Excited levels of a Coulomb potential with core polarization, bounded by tangent power laws

In the continuum in three dimensions, H = −½∇² + V(r) in atomic units, with V(r) = −1/r − 10/(r² + 4)². A level (n,ℓ) has n radial nodes and angular momentum ℓ. Bound (0,5), (1,4), (0,6), (4,0), (0,8), (3,4), (6,0), (2,8) and (0,20), with errors relative to each level's binding energy.

Bounds are rounded outwards (lower ones down, upper ones up). Errors and gaps come from the printed numbers.

Here V′ = 1/r² + 40r/(4 + r²)³ is positive, and V″ = −2/r³ + 40/(4 + r²)³ − 240r²/(4 + r²)⁴. If V is a convex function of h(r), each tangent c + a h lies below V and bounds every level from below, by min–max. Concavity gives upper bounds. Any contact radius t is valid. The tables round the best t, and give the tangent's a and c, the level in the potential a h, and the bound that results. Errors are measured from the middle of the node count's intervals, in the last table.

For h = r², rV″ − V′ = −3/r² − 240r³/(4 + r²)⁴ is negative, so V is concave in h. Then a = 0.5/t³ + 20/(4 + t²)³ and c = −1.5/t − 10/(4 + t²)² − 20t²/(4 + t²)³. The oscillator gives E ≤ c + M√(0.5a), with M = 4n + 2ℓ + 3. This is best where t³V′ = t + 40t⁴/(4 + t²)³ equals 0.25M².
level | M | t | a | c | level of a h | upper | error
(0,5) | 13 | 42 | 6.752×10⁻⁶ | −0.03572 | 0.02389 | −0.0118 | 15%
(1,4) | 15 | 56 | 2.848×10⁻⁶ | −0.02679 | 0.01790 | −0.0088 | 37%
(0,6) | 15 | 56 | 2.848×10⁻⁶ | −0.02679 | 0.01790 | −0.0088 | 14%
(4,0) | 19 | 90 | 6.859×10⁻⁷ | −0.01667 | 0.01113 | −0.0055 | 75%
(0,8) | 19 | 90 | 6.8591×10⁻⁷ | −0.016667 | 0.011127 | −0.00554 | 10%
(3,4) | 23 | 132 | 2.174×10⁻⁷ | −0.011364 | 0.007583 | −0.00378 | 52%
(6,0) | 27 | 182 | 8.294×10⁻⁸ | −0.00824 | 0.00550 | −0.0027 | 75%
(2,8) | 27 | 182 | 8.294×10⁻⁸ | −0.008242 | 0.005498 | −0.00274 | 34%
(0,20) | 43 | 460 | 5.1368×10⁻⁹ | −0.0032609 | 0.0021792 | −0.001081 | 4.7%

For h = −1/r^(3/2), rV″ + 5V′/2 = 0.5/r² + 140r/(4 + r²)³ − 240r³/(4 + r²)⁴ is positive, so V is convex in h. Then a = 2√t (1 + 40t³/(4 + t²)³)/3 and c = −1/(3t) − 10/(4 + t²)² + 80t²/(3(4 + t²)³). By scaling, E ≥ c + 0.5ε(2a)⁴, where ε is a node-count bound for −∇² − 1/r^(3/2).
level | ε | t | a | c | level of a h | lower | error
(0,5) | −0.0000026274 | 34 | 3.8912 | −0.009792 | −0.004819 | −0.01462 | 5.2%
(1,4) | −0.0000036803 | 31 | 3.717 | −0.01073 | −0.00562 | −0.0164 | 18%
(0,6) | −0.0000010193 | 47 | 4.5722 | −0.007089 | −0.003564 | −0.01066 | 4.4%
(4,0) | −0.00008987 | 10.2 | 2.201 | −0.03134 | −0.01687 | −0.0483 | 120%
(0,8) | −0.00000021919 | 78 | 5.888 | −0.004273 | −0.002108 | −0.00639 | 3.5%
(3,4) | −0.0000010267 | 47 | 4.572 | −0.007089 | −0.003589 | −0.01068 | 36%
(6,0) | −0.00001383 | 19.6 | 2.967 | −0.01690 | −0.00857 | −0.0255 | 134%
(2,8) | −0.000000092377 | 105 | 6.832 | −0.003174 | −0.001610 | −0.00479 | 16%
(0,20) | −0.0000000012827 | 430 | 13.824 | −0.0007752 | −0.0003748 | −0.001150 | 1.4%

For h = −1/√r, rV″ + 3V′/2 = −0.5/r² + 100r/(4 + r²)³ − 240r³/(4 + r²)⁴ is negative, so V is concave in h. Then a = 2/√t + 80t^(5/2)/(4 + t²)³ and c = 1/t − 10/(4 + t²)² + 80t²/(4 + t²)³. By scaling, E ≤ c + 0.5ε(2a)^(4/3), where ε is a node-count bound for −∇² − 1/√r.
level | ε | t | a | c | level of a h | upper | error
(0,5) | −0.1413 | 37 | 0.329055 | 0.027064 | −0.040443 | −0.01337 | 3.8%
(1,4) | −0.13768 | 40 | 0.3164 | 0.02503 | −0.03740 | −0.0123 | 12%
(0,6) | −0.12773 | 51 | 0.28014 | 0.019618 | −0.029499 | −0.00988 | 3.2%
(4,0) | −0.13863 | 40 | 0.3164 | 0.02503 | −0.03766 | −0.0126 | 43%
(0,8) | −0.10829 | 83 | 0.21954 | 0.012050 | −0.018070 | −0.00602 | 2.5%
(3,4) | −0.11021 | 79 | 0.225036 | 0.012660 | −0.019006 | −0.00634 | 19%
(6,0) | −0.11012 | 79 | 0.2250 | 0.01266 | −0.01899 | −0.0063 | 42%
(2,8) | −0.092239 | 134 | 0.172777 | 0.007463 | −0.011183 | −0.00372 | 10%
(0,20) | −0.06185 | 450 | 0.094281 | 0.0022222 | −0.0033439 | −0.001121 | 1.1%

A validated node count gives the true levels. They are shown with the gap between the best bounds above and the uncertified mean radius:
level | E between | envelope gap | ⟨r⟩
(0,5) | −0.013900 and −0.013899 | 9.0% | 38.9
(1,4) | −0.013921 and −0.013920 | 29% | 43.9
(0,6) | −0.010207 and −0.010206 | 7.6% | 52.5
(4,0) | −0.02196 and −0.02195 | 163% | 34.2
(0,8) | −0.006174 and −0.006173 | 6.0% | 85.5
(3,4) | −0.007827 and −0.007826 | 55% | 85.8
(6,0) | −0.01090 and −0.01089 | 176% | 68.9
(2,8) | −0.004133 and −0.004132 | 26% | 145
(0,20) | −0.0011338 and −0.0011337 | 2.6% | 451

Of the eight steps between these levels in order of energy, the envelopes prove (0,8) < (2,8) and (2,8) < (0,20). Concavity in r² itself (Baumgartner–Grosse–Martin) puts (1,4) below (0,6), in fact by 0.0037.